Electron capture from He⁺ (n = 2) into Cl¹⁶⁺ (n = 11)

An electron in ℝ³ has H = −½Δ − 17/r_A − 2/r_B in atomic units, with A and B fixed R apart. In ξ = (r_A+r_B)/R and η = (r_B−r_A)/R, the level 12oσ of ClHe¹⁸⁺ has axial angular momentum m = 0, no node in ξ and 11 nodes in η, and 13qσ has one more in η (the names are those of the united atom). How close do their energies E come for 19 ≤ R ≤ 25?

Bounds are rounded outwards (lower ones down, upper ones up). Percentages and the tables' bounds on the gap come from the printed numbers.

A's n = 11 parabolic state with n₁ = 0, n₂ = 10 has E ≈ −1.194 − 2/R − 330/(17R²) − 201.0/R³, and B's n = 2 state with n₂ = 1 has E ≈ −1/2 − 17/R − 51/(2R²) − 51/(2R³). To order 1/R these uncertified curves meet at 15/(84/121) = 21.6, and with all their terms at 21.5. Their combinations have 10 + 1 = 11 or 12 nodes in η.

With E = −2p²/R², 2r_Ar_B(H−E) is the sum of X = −∂(ξ²−1)∂ + p²(ξ²−1) − 19Rξ on ξ > 1 and Y = −∂(1−η²)∂ + p²(1−η²) − 15Rη on |η| < 1. Both levels use X's lowest eigenvalue α, with Y's twelfth or 13th β. Those never coincide, so 12oσ and 13qσ can't cross. As α + β grows with p and vanishes at a level, the level is above a trial energy exactly when α + β > 0 there. On Laguerre and Legendre series, X and Y are diagonal plus a sum of squares. Dropping the squares beyond a cut gives exact floors under α and β, and zeroing the coefficients beyond it gives ceilings.
At R = 21.4 and p = 17.7, 12oσ has α ≤ −383.8 and β ≤ 381.2, so α + β ≤ −2.6, and 13qσ has α ≥ −383.9 and β ≥ 384.9, so α + β ≥ 1. In Y, 313.3(1−η²) − 321.0η crests at η = −0.51 with the value 395.5, 14.3 above 12oσ's β ≈ 381.2, so the electron has to tunnel from B to A.

At 21.4, cuts at N Laguerre and L Legendre terms give:
N | L | 12oσ | 13qσ | apart by at least | time
2 | 18 | [−7.29, −1.23] | [−4.67, −1.07] | overlap | 20 ms
2 | 20 | [−3.62, −1.32] | [−2.82, −1.17] | overlap | 20 ms
3 | 23 | [−2.34, −1.36] | [−1.87, −1.27] | overlap | 20 ms
3 | 26 | [−1.53, −1.37] | [−1.42, −1.34] | overlap | 20 ms
3 | 29 | [−1.3910, −1.3827] | [−1.3630, −1.3566] | 0.0197 | 20 ms
4 | 32 | [−1.3843, −1.3841] | [−1.3577, −1.3575] | 0.0264 | 20 ms

From 19 to 25 the two trade places. The last column has each one's probability (uncertified) of being on B's side of the crest in Y's potential.
R | 12oσ | 13qσ | gap ≤ | on B
19 | [−1.496, −1.495] | [−1.409, −1.408] | 0.088 | 0.76, 0.23
20.5 | [−1.419, −1.418] | [−1.381, −1.380] | 0.039 | 0.61, 0.35
21.4 | [−1.38414, −1.38413] | [−1.35758, −1.35757] | 0.0266 | 0.26, 0.70
22 | [−1.370, −1.369] | [−1.337, −1.336] | 0.034 | 0.07, 0.88
24 | [−1.341, −1.340] | [−1.263, −1.262] | 0.079 | <0.01, 0.97
25 | [−1.33, −1.32] | [−1.23, −1.22] | 0.11 | <0.01, 0.98

A table says nothing between its rows, but the product RE falls as R grows, by the virial theorem. So on a stretch [x, y] the gap is at least (y × 13qσ's floor at y − x × 12oσ's ceiling at x)/y. For instance,
on [23.5, 25], (23.5×1.346 − 25×1.23)/25 ≥ 0.0352;
on [22.6, 23.5], (22.6×1.358 − 23.5×1.281)/23.5 ≥ 0.0249;
on [22.07, 22.6], (22.07×1.367 − 22.6×1.314)/22.6 ≥ 0.0209;
on [21.45, 21.72], (21.45×1.382 − 21.72×1.347)/21.72 ≥ 0.0178;
on [21.19, 21.45], (21.19×1.39 − 21.45×1.357)/21.45 ≥ 0.0161;
on [20.88, 21.19], (20.88×1.402 − 21.19×1.364)/21.19 ≥ 0.0174;
on [19.53, 20.41], (19.53×1.466 − 20.41×1.383)/20.41 ≥ 0.0197;
on [19, 19.53], (19×1.495 − 19.53×1.4)/19.53 ≥ 0.0544.
10 stretches prove a gap of at least 0.0150, 21 stretches (0.5 s) prove 0.0240, and 51 stretches (1.5 s) prove 0.0261. So the least gap is in [0.0261, 0.0266], which fixes it to 1.9%; its top end is 5.3% of He⁺'s n = 2 binding energy.

The slopes of the two series differ by 15/R² + 12.2/R³ − 526/R⁴ = 0.0315 at R = 21.4. With that, Landau–Zener theory (no bound) gives even odds of capture in one passage at the radial speed π(0.0266)²/(2 ln 2 × 0.0315) = 0.051.